Casimir inequalities for a spin-(½, 3/2, 3/2) Heisenberg strip with three sites and nine squares per cell

Each cell n ∈ ℤ has spins aₙ, bₙ and cₙ of lengths ½, 3/2 and 3/2 (ħ = 1), and

H = Σₙ [aₙ·bₙ + aₙ·cₙ + bₙ·bₙ₊₁ + bₙ·cₙ₊₁ + cₙ·bₙ₊₁ + cₙ·cₙ₊₁].

Bound the ground-state energy per cell, e, in exact rationals by adding angular momenta.

Bounds are rounded outwards (lower ones down, upper ones up). The gap and percentages come from the printed bounds, and the one after “at most” is rounded up.

Averaged over n, let x = ⟨aₙ·bₙ + aₙ·cₙ⟩/2, y = ⟨bₙ·bₙ₊₁ + cₙ·cₙ₊₁⟩/2 and z = ⟨bₙ·cₙ₊₁ + cₙ·bₙ₊₁⟩/2, so that e = 2x + 2y + 2z. A block here is two groups of spins, with one coupling inside each and one between them. The pairs in a group of total length A add up to [A(A + 1) − Σs(s + 1)]/2, and groups of lengths A ≥ B have a scalar product in [−B(A + 1), AB]. A block's lowest level, averaged over its images under the lattice's symmetries, is a linear inequality on the means, and a linear program combines these.

Single bonds give x ≥ −5/4, y ≥ −15/4 and z ≥ −15/4, so e ≥ −5/2 − 15/2 − 15/2 = −35/2 = −17.5.

Blocks of three spins:
- a₁·(b₁ + c₁) ≥ −½×(3 + 1), so x ≥ −1 (the last optimum had −5/4).
- b₂·(b₁ + c₁) ≥ −3/2×(3 + 1), so y + z ≥ −6 (was −15/2).
Then e = 2x + 2(y + z) ≥ −2 − 12 = −14. An optimal point is x = −1, y = −3, z = −3.

Blocks of four spins:
- b₂·(b₁ + c₁ + b₃) ≥ −3/2×(9/2 + 1), so 2y + z ≥ −33/4 (was −9).
- c₂·(b₁ + c₁ + b₃) ≥ −3/2×(9/2 + 1), so y + 2z ≥ −33/4 (was −9).
Then e = 2x + (2/3)(2y + z) + (2/3)(y + 2z) ≥ −2 − 11/2 − 11/2 = −13. An optimal point is x = −1, y = −11/4, z = −11/4.

Blocks of five spins:
- b₂·(b₁ + c₁ + b₃ + c₃) ≥ −3/2×(6 + 1), so y + z ≥ −21/4 (was −11/2).
Then e = 2x + 2(y + z) ≥ −2 − 21/2 = −25/2 = −12.5. An optimal point is x = −1, y = −11/4, z = −5/2.

Blocks of six spins:
- b₂·(b₁ + c₁ + a₂ + b₃ + c₃) ≥ −3/2×(13/2 + 1), so x + 2y + 2z ≥ −45/4 (was −23/2).
Then e = x + (x + 2y + 2z) ≥ −1 − 45/4 = −49/4 = −12.25. An optimal point is x = −1, y = −9/4, z = −23/8.

All two-group blocks of up to six among nine consecutive spins (ordered a₁, b₁, c₁, a₂, …), with 12 unknowns, stay at −49/4.

From above, take products of blocks in which two groups at full length are coupled to their least total spin. The projection theorem gives the moments, and a bond between blocks has their product. Periods of 1, 2 and 3 cells were searched.
- Single spins, repeated every two cells: point a₁, b₂, c₂ up and b₁, c₁, a₂ down. Then x = −3/4, y = −9/4 and z = −9/4, so e ≤ −21/2 = −10.5.
- Pairs: nothing lower was found.
- Up to four spins: nothing lower was found.

Numerically, locally translation-invariant density matrices on 7 spins certify e ≥ −12.655 (1 s for the best cluster tried), and a matrix-product state of bond dimension 32 certifies e ≤ −11.748 (2 s). The gap between the rational bounds −49/4 and −21/2 is 1.75, about 15% of |e| ≈ 11.748. By the numerical bounds, the rational lower bound's own error is at most 29% of that gap.

The matrix-product state has x = −0.9113, y = −2.4813 and z = −2.4814 (uncertified). Its excess over −49/4, which includes its own error, is the sum of each inequality's slack times its multiplier:

inequality | slack | multiplier | product
x ≥ −1 | 0.0887 | 1 | 0.0887
x + 2y + 2z ≥ −45/4 | 0.4133 | 1 | 0.4133

These products, from the rounded means, add up to 0.5020.

With coupling J on the z bonds, e = 2x + 2y + 2Jz. Other blocks then matter too:
- b₂·(b₁ + a₂ + b₃) ≥ −3/2×(7/2 + 1), so x + 2y ≥ −27/4.
- c₂·(b₁ + a₂ + b₃) ≥ −3/2×(7/2 + 1), so x + 2z ≥ −27/4.

J | optimal x, y, z | e ≥
0 to 1 | −1, −23/8, −9/4 | −31/4 − (9/2)J
1 to 2 | −1, −9/4, −23/8 | −13/2 − (23/4)J
2 to 4 | −3/4, −9/4, −3 | −6 − 6J